The second electron miniband of a nonpolar GaN/AlGaN superlattice with five layers in 5.8 nm

At zero in-plane momentum, an electron's envelope u(z) has H = −(d/dz) p (d/dz) + V, with p = (38.1/m) meV nm² for a relative mass m. These model layers repeat without end:

layer | material | d (nm) | V (meV) | m
1 | Al0.5Ga0.5N | 0.5 | 850 | 0.26
2 | GaN | 2.5 | 0 | 0.2
3 | Al0.1Ga0.9N | 0.5 | 160 | 0.21
4 | Al0.5Ga0.5N | 0.8 | 850 | 0.26
5 | GaN | 1.5 | 0 | 0.2

Enclose miniband 2 for all Bloch vectors, in meV.

All bounds are rounded outwards (lower ones down, upper ones up). Widths, gaps and percentages come from the printed bounds.

A free (Neumann) cut lets u jump, so it can only lower the levels. A hard (Dirichlet) one forces u = 0, and can only raise them. Neither leaves any dependence on the Bloch vector. Cutting all five interfaces leaves boxes with levels V + p(jπ/d)², from j = 0 if free and j = 1 if hard. Here p ≈ 146.54, 190.5, 181.43, 146.54, 190.5 and pπ²/d² ≈ 5785, 301, 7163, 2260, 836. Rounded outwards, the free levels start 0, 0, 160 and the hard ones 301, 836, 1204.

Cutting through the middles of layers 1 and 4 leaves two wells.

between layers | lowest free levels ≥ | lowest hard levels ≤
1 and 4 | 96.5, 391.7 | 147.8, 584.4
4 and 1 | 192.4, 842.2 | 393.6, 1596.4

Sorted, these put miniband 2 in [192.4, 393.6] and miniband 3 above 391.7, which doesn't separate them.

Each level is certified by a count. A layer's solution with end values u and w gives ⟨H − E⟩ = a(u² + w²) − 2buw, where q = √(|E − V|/p), a = pq cot qd and b = pq/sin qd (hyperbolic if E < V). Adding these forms gives an exact Schur complement, a cyclic matrix in which neighbouring interfaces couple by −b (the last by +b if u is antiperiodic). So the levels below E number Σ ⌊qd/π⌋, over layers with E > V, plus that matrix's negative pivots (Wittrick–Williams).

By Floquet theory the bottom of miniband 2 is the second antiperiodic level. At E = 252.7, with p and q unrounded in the later columns:

layer | E − V | q | qd | a | b
1 | −597.3 | 2.0189 | 1.009 | 386.460 | 248.644
2 | 252.7 | 1.1517 | 2.879 | −817.403 | 846.337
3 | 92.7 | 0.7148 | 0.357 | 347.274 | 370.699
4 | −597.3 | 2.0189 | 1.615 | 320.213 | 122.512
5 | 252.7 | 1.1517 | 1.728 | −34.691 | 222.132

From the interface before layer 1, the diagonal is 351.769, −430.943, −470.129, 667.487, 285.522 and the corner entry 222.132. These rounded entries have pivots 352, −607, 711, 474, 0.096, of the same signs as the exact ones, so the count is 0 + 1 = 1 and the bottom is above 252.7.

The top of miniband 2 is the second periodic level. At E = 286.8:

layer | E − V | q | qd | a | b
1 | −563.2 | 1.9604 | 0.980 | 381.43 | 250.92
2 | 286.8 | 1.2270 | 3.067 | −3148.21 | 3156.87
3 | 126.8 | 0.8360 | 0.418 | 341.47 | 373.64
4 | −563.2 | 1.9604 | 1.568 | 313.36 | 125.17
5 | 286.8 | 1.2270 | 1.840 | −64.61 | 242.51

From the interface before layer 1, the diagonal is 316.82, −2766.78, −2806.74, 654.83, 248.75 and the corner entry −242.51. These rounded entries have pivots 317, −2966, 554, 403, −0.32, of the same signs as the exact ones, so the count is 0 + 2 = 2 and the top is below 286.8.

Bisecting on the same count gives the levels for each choice of cut:

cut at | bottom ≥ | top ≤ | excess over the last row's width | time
every interface | 0 | 836 | 2358% | –
every barrier | 192.4 | 393.6 | 492% | 0.3 s
middle of layer 1 only | 215 | 338 | 262% | 69 ms on average
middle of layer 2 only | 128 | 408 | 723% | –
middle of layer 3 only | 251.3 | 290.8 | 16% | –
middle of layer 4 only | 239.9 | 303.1 | 86% | –
middle of layer 5 only | 252 | 458 | 506% | –
no cut | 252.72 | 286.73 | – | 64 ms

The free cut in layer 1 loses about 38 at the bottom. Adding γu² just after it and subtracting γu² just before it changes nothing in the uncut crystal, but makes the bound 241.76 at γ = −98, 252.67 at γ = −200 and 193.66 at γ = −390 meV nm. These γ are chosen from the uncut crystal's edge state, as about half, once and twice its p(du/dz)/u ≈ −195 there.

With no cut, the bottom is also at most 252.73 and the top at least 286.72, so the width lies in [33.99, 34.01]. Miniband 1 ends in [119.24, 119.25], so the gap below lies in [133.47, 133.49]. Miniband 3 starts in [463.57, 463.58], so the gap above lies in [176.84, 176.86].